Delsarte–Yudin and Cohn–Woo three-point bounds for 23 particles on the sphere S¹⁰ with the Riesz repulsion 1/r⁴

N = 23 classical particles lie on the unit sphere in ℝ¹¹, and r is the chord between two. The energy E sums 1/r⁴ over all 253 pairs, and E₀ is its minimum.

Bounds are rounded outwards (lower ones down, upper ones up). The percentages that pairs and triples leave or close come from the printed bounds, and shares of the slack are rounded so that they add up.

With t = x·y = 1 − r²/2, a pair has f(t) = 1/(2 − 2t)². The zonal polynomials of S¹⁰ are P₁ = t, P₂ = (11t² − 1)/10, P₃ = (13t³ − 3t)/10, P₄ = (65t⁴ − 26t² + 1)/40, … By the addition theorem, each structure factor S_k = 1 + (2/23) Σ_pairs P_k(t) is a sum of squares. For h = Σ c_k P_k,
E = 264.5 c₀ − 11.5 h(1) + Σ_pairs (f − h) + 11.5 Σ_(k≥1) c_k S_k,
so E₀ ≥ 264.5 c₀ − 11.5 h(1) if h ≤ f and c₁, c₂, … ≥ 0.

Where should h touch f? The uniform moments are ⟨t^j⟩ = 0, 1/11, 0, 3/143, … If S₁ to S_m vanished, a particle's 22 partners would have Σ t^j = 23⟨t^j⟩ − 1 = −1, 12/11, −1, −74/143, … up to j = m. Rule m, the Gauss or Radau quadrature for these sums, puts w partners at each root t of a polynomial. As f's derivatives are nonnegative, its Hermite interpolant there is an h ≤ f. Each has c_k ≥ 0, and proves E₀ ≥ 11.5 Σ w f. The last column is the rule's own 1 + Σ w P_(m+1)(t), which no real configuration can make negative. All entries are calculated from the unrounded t and w.
m | polynomial | t (w) | f(t) | lower bound | S_(m+1)
1 | 22t + 1 | −1/22 (22) | 0.2287 | 57.86 | −1.2
2 | (t + 1)(231t − 1) | −1 (1.09), 0.004 (20.91) | 0.06250, 0.2522 | 61.422 | −0.12
3 | 121t² + 110t − 1 | −0.918 (1.29), 0.009 (20.71) | 0.06795, 0.2546 | 61.631 | 2.3
At m = 4, the rule has a root outside (−1, 1). Rule 3 has S₅ = 0.33, S₆ = 1.4, S₇ = 0.53, S₈ = 1.4, S₉ = 0.75, and nothing negative up to k = 16, so by duality those degrees add nothing.

For an explicit h of degree 3, round the nodes to −0.9, −0.9, 0, 0 (doubled where h is tangent). Calculated unrounded and shown to 5 decimals, f's divided differences are
order 0: 0.06925, 0.06925, 0.25, 0.25
order 1: 0.0729, 0.20083, 0.5
order 2: 0.14215, 0.33241
order 3: 0.2114
h = 0.06925 + 0.0729(t + 0.9) + 0.14215(t + 0.9)² + 0.2114(t + 0.9)²t
= 0.25 + 0.5t + 0.52267t² + 0.2114t³
= 0.29752 + 0.54878 P₁ + 0.47516 P₂ + 0.16262 P₃.
Here f − h = (t + 0.9)²t² f⁽⁴⁾(ξ)/24 ≥ 0, h(1) = 1.4841 and E₀ ≥ 61.62.

Could real particles follow rule 3? Call its shells A, B. The polynomials ℓ_a = Σ ℓ_ak P_k that are 1 on shell a and 0 on the others are 0.0097 − 1.0786 P₁, 0.9903 + 1.0786 P₁. Sums of their products would be uniform averages, so a pair in shell c, at t, would carry 23 Σ ℓ_ak ℓ_bk P_k(t)/n_k − ℓ_a(1)δ_bc − ℓ_b(1)δ_ac triangles with the other sides a and b, where n_k = 1, 11 counts harmonics. The table uses the unrounded t and ℓ.
ab on c | Gram determinant | count
AA on A | −3.076 | −0.093
AB on A | −0.671 | 0.386
BB on A | 0.157 | 20.322
AA on B | −0.671 | 0.024
AB on B | 0.157 | 1.268
BB on B | 1 | 18.44
The count is negative for AA on A. The count is positive, although a negative determinant forbids the triangle, for AB on A and AA on B. About one particle, each of its B partners would see others at azimuthal cosines −0.918 (×1.268), 0.009 (×18.44), so (from the unrounded values) their structure factors on S⁹ would start 0, 0, 0.02, 2.35, 0.36, 1.32.

For three distinct particles x, y, z let u = x·y, v = x·z, p = y·z − uv and q = (1 − u²)(1 − v²). The zonal polynomials of the azimuths about x become Q₀ = 1, Q₁ = p, Q₂ = (10p² − q)/9, Q₃ = (4p³ − pq)/3, Q₄ = (56p⁴ − 24p²q + q²)/33, Q₅ = (224p⁵ − 140p³q + 15pq²)/99, … Averaged over triples, M_k[i, j] = 21⟨u^i v^j Q_k⟩ + ⟨u^(i+j) (1 − u²)^k⟩ is positive semidefinite, by the same addition theorem, and the Gram determinant requires q ≥ p². A semidefinite program adds this up to total degree D, and interval arithmetic verifies its bound.
D | moments | nearest shells t (w) with w > 0.06, uncertified | lower bound | seconds
6 | 22 | −1 (0.7), −0.76 (0.6), 0.01 (20.5), 0.23 (0.2) | 61.725 | 0.2
8 | 40 | −1 (0.6), −0.9 (0.6), −0.23 (1.1), 0.02 (19.7), 0.36 (0.1) | 61.855 | 0.2
10 | 66 | −1 (0.8), −0.81 (0.3), −0.46 (0.2), −0.03 (13.6), 0.07 (7.2) | 61.879 | 2.1
12 | 101 | …, −0.86 (0.1), −0.66 (0.1), −0.14 (1.6), −0.0008 (17.2), 0.13 (2.2) | 61.899 | 3.1
14 | 146 | …, −0.74 (0.2), −0.46 (0.1), −0.05 (10.1), 0.05 (10.3), 0.21 (0.4) | 61.904 | 14
16 | 203 | −1 (0.9), −0.74 (0.2), −0.07 (6.4), 0.03 (13.5), 0.16 (1) | 61.905 | 29

The best of 1000 numerical descents has, numerically, 4 kinds of site (18 + 2 + 2 + 1). Its pairs lie at t = −1.000 (×9), −0.889 (×1), −0.801 (×2), −0.639 (×2), −0.101 (×18), −0.048 (×18), −0.013 (×72), 0.009 (×18), 0.013 (×72), 0.052 (×18), 0.087 (×18), 0.235 (×2), 0.263 (×2), 0.282 (×1), where f = 0.06251, 0.07003, 0.07711, 0.09306, 0.2061, 0.2276, 0.2438, 0.2545, 0.2565, 0.2784, 0.3000, 0.4273, 0.4598, 0.4849 (at the unrounded t). Its verified energy gives 61.905 ≤ E₀ ≤ 62.053. Random positions average 94.88, so the correlation energy (the amount that the upper bound saves) is 32.83. Pairs alone leave 1.3% of the correlation energy. Triples close 22.3% of that at D = 6, 53.1% at D = 8, 58.8% at D = 10, 63.5% at D = 12, 64.7% at D = 14 and 64.9% at D = 16, leaving 0.45%.

At D = 8 the gain over pairs (uncertified) falls to 53% without M₀, 35% without M₁ and 70% without M₂. It stays above 95% without any one of q ≥ p², M₃ and M₄. At D = 16, S₁ to S₅ are 0, 0.0028, 0.013, 2.4, 0.091 in the relaxed optimum (where 0 means under 10⁻⁴) and 3.7×10⁻⁵, 0.010, 0.037, 2.4, 0.16 in the trial. On the trial, the certificate's slack comes from M₂ (40%), penalized triangles (28%), M₁ (21%), M₀ (6%) and smaller terms (5%). No pair's slack can exceed the gap, so interval bounds on it show that a ground state has every r ≥ 0.56.